The best shape of cluster for the spinless t–V model on the square lattice with diagonal bonds at n = 1/2

Spinless fermions move on an infinite two-dimensional lattice. The bond vectors, in the lattice basis, are of two types:
  α (sides): (1,0), (0,1), with t = 1, V = 1.5
  β (diagonals): (1,1), (1,−1), with t = −0.5, V = 0.75
Each site has eight bonds.

  H = Σ_bonds [−t T_ij + V q_i q_j],

with T_ij = c†_i c_j + h.c. and q_i = n_i − ½. There are n = 1/2 fermions per site, and e is the ground-state energy per site.

Which of these clusters of six sites gives the highest lower bound on e? Sites are named by position, so 10 is the site at (1,0).
  (a) 00 02 04 11 13 21
  (b) 01 02 03 10 13 20
  (c) 01 02 04 10 11 13
  (d) 01 02 10 11 22 31
  (e) 00 01 02 11 20 22
  (f) 02 03 10 11 20 21
  (g) 00 01 02 10 11 20
  (h) 01 02 10 11 12 21
  (i) 00 01 02 10 11 12

Bounds are rounded outwards (lower ones down, upper ones up), and a tiny safety margin can shift even round values. Gaps come from the printed numbers.

Averaging a ground state over the lattice's symmetries keeps its energy and gives equivalent terms equal means. So if a cluster operator h has the same total coefficient, for each type of term, as one cell of H − μ Σ q_i, then e = ⟨h⟩, which is at least the lowest level λ of h over all sectors of particle number. Each bound has its own best μ, and a cluster's means refer to a mixture of the lowest states of h with the right density. A cell has two α bonds and two β bonds, so with the sites numbered as listed, equal weights are:
cluster | bonds | shape | weight of a bond (α, β) | of a site
(a) | α 46, β 14 24 25 35 | tree | 2, 1/2 | 1/6
(b) | α 12 23 35 46, β 14 25 | triangle, three dangling sites | 1/2, 1 | 1/6
(c) | α 12 15 45, β 14 25 26 36 | two triangles, two dangling sites | 2/3, 1/2 | 1/6
(d) | α 12 14 34, β 13 24 45 56 | two triangles, two dangling sites | 2/3, 1/2 | 1/6
(e) | α 12 23 24, β 14 34 45 46 | two triangles, two dangling sites | 2/3, 1/2 | 1/6
(f) | α 12 34 35 46 56, β 14 36 45 | four triangles, two dangling sites | 2/5, 2/3 | 1/6
(g) | α 12 14 23 25 45 46, β 15 24 35 56 | six triangles | 1/3, 1/2 | 1/6
(h) | α 12 14 25 34 45 46, β 13 15 24 36 56 | seven triangles | 1/3, 2/5 | 1/6
(i) | α 12 14 23 25 36 45 56, β 15 24 26 35 | eight triangles | 2/7, 1/2 | 1/6

Upper bounds come from trial states. Uncorrelated sites, filled at random, have energy 0. A Hartree–Fock state with about equal densities on all sites gives e ≤ −0.9766. Separate strips holding 17/20 of the bonds, in matrix-product states of bond dimension 50, give e ≤ −0.9431. A gap is the distance from a lower bound to −0.9766, relative to the energy 0.9766 gained over the uncorrelated sites.

Each bound is at its best μ. N lists the particle numbers in one optimal mixture, with uncertified probabilities.
cluster | equal weights | optimized weights | gap | N | seconds
(a) | −3.2352 | −2.8674 | 194% | 1 (0.09), 2 (0.30), 3 (0.22), 4 (0.30), 5 (0.09) | 0.1
(b) | −2.3828 | −1.8751 | 92% | 1 (0.008), 2 (0.126), 3 (0.728), 4 (0.134), others (0.004) | 0.2
(c) | −2.3423 | −1.7893 | 83% | 2 (0.25), 3 (0.50), 4 (0.25) | 0.1
(d) | −2.3346 | −1.7893 | 83% | 2 (0.25), 3 (0.50), 4 (0.25) | 0.1
(e) | −1.8843 | −1.6951 | 74% | 2 (0.207), 3 (0.586), 4 (0.207) | 0.1
(f) | −1.7461 | −1.3751 | 41% | 2 (0.125), 3 (0.750), 4 (0.125) | 0.2
(g) | −1.6495 | −1.3128 | 34% | 2 (0.06), 3 (0.88), 4 (0.06) | 0.2
(h) | −1.5727 | −1.2911 | 32% | 2 (0.176), 3 (0.648), 4 (0.176) | 0.2
(i) | −1.3891 | −1.2553 | 29% | 2 (0.03), 3 (0.94), 4 (0.03) | 0.1

Cluster (i) is best either way. Here a cluster with more bonds always gives the better optimized bound. Reweighting helps (c) most, by 0.5530.

The weights of (a), at μ = 0, round to
  h = −2 T_46 + 0.5 T_14 + 0.5 T_24 + 3 q_4 q_6 + 0.74 q_1 q_4 + 0.76 q_2 q_4.
With 0, 1, 2, … fermions the lowest levels are about 1.12, −2.868, −2.868, −2.868, −2.868, −2.868, 1.12. The proved minimum gives e ≥ −2.8679. A separate certificate, not shown, has less rounded coefficients, and its own minimum over all particle numbers gives −2.8674.

The weights of (h), at μ = −2, round to
  h = −0.83(T_12 + T_25)/2 − 0.92(T_14 + T_45)/2 − 0.25(T_34 + T_46)/2 + 0.08(T_13 + T_56)/2 + 0.44 T_15 + 0.44 T_24 + 0.04 T_36 + 0.25(q_1 q_2 + q_2 q_5)/2 + 1.63(q_1 q_4 + q_4 q_5)/2 + 1.12(q_3 q_4 + q_4 q_6)/2 + 0.53(q_1 q_3 + q_5 q_6)/2 + 0.28 q_1 q_5 + 0.39 q_2 q_4 + 0.3 q_3 q_6 + 0.86(q_1 + q_5)/2 + 0.39 q_2 + 0.16(q_3 + q_6)/2 + 0.59 q_4.
The levels are about 0.12, −1.20, −1.289, −1.293, −1.289, −0.71, 2.12. The proved minimum gives e ≥ −1.2932. A separate certificate with less rounded coefficients gives −1.2911.

For (i), at μ = −1.17, h is the sum over rows of the coefficient times the average of the operators.
operators | equal share | mean at equal shares (uncertified) | optimized coefficient, rounded
T_ij on α bonds, total −2:
  T_12, T_23, T_45, T_56 | 4/7 | 0.65 | −1.01
  T_14, T_36 | 2/7 | 0.63 | −0.49
  T_25 | 1/7 | −0.27 | −0.5
q_i q_j on α bonds, total 3:
  q_1 q_2, q_2 q_3, q_4 q_5, q_5 q_6 | 4/7 | −0.13 | 1.95
  q_1 q_4, q_3 q_6 | 2/7 | −0.11 | 0.04
  q_2 q_5 | 1/7 | −0.005 | 1.01
q_i, total 1.17:
  q_1, q_3, q_4, q_6 | 2/3 | 0.06 | 0.44
  q_2, q_5 | 1/3 | −0.12 | 0.73
The terms that leave no choice add (T_15 + T_24 + T_26 + T_35)/4 + 1.5(q_1 q_5 + q_2 q_4 + q_2 q_6 + q_3 q_5)/4.
The levels are about 0.54, −0.96, −1.255, −1.258, −1.257, −0.81, 1.71. The proved minimum gives e ≥ −1.2578. A separate certificate with less rounded coefficients gives −1.2553. Equal weights let ⟨T_12⟩ exceed ⟨T_25⟩ by 0.92, and the optimum brings both to about 0.49.

The gap 0.2787 of (i) splits among the terms of H by the difference of their uncertified means:
term | coefficient per site | mean in the bound | in the best trial state | part of the gap
T_ij on α bonds | −2 | 0.4901 | 0.3915 | 0.197
T_ij on β bonds | 1 | −0.0132 | −0.0765 | −0.063
q_i q_j on α bonds | 3 | −0.0959 | −0.0383 | 0.173
q_i q_j on β bonds | 1.5 | 0.0171 | −0.0015 | −0.028

Two shapes can share H, each adding its own λ. Pairing (i) with (h) gives −1.2532, and pairing it with (a), (b), (c), (d), (e), (f) or (g) gains nothing at this precision.

Result: −1.2532 ≤ e ≤ −0.9766, a gap of 28%. The lower bound comes from pairing (i) with (h), by a separate certificate that is not shown.

With V set to zero, the optimized bounds become (a) −2.1214, (b) −1.5001, (c) −1.4143, (d) −1.4143, (e) −1.3541, (f) −1.0001, (g) −1.0001, (h) −1.0001 and (i) −1.0001, so now (f), (g), (h) and (i) tie for best.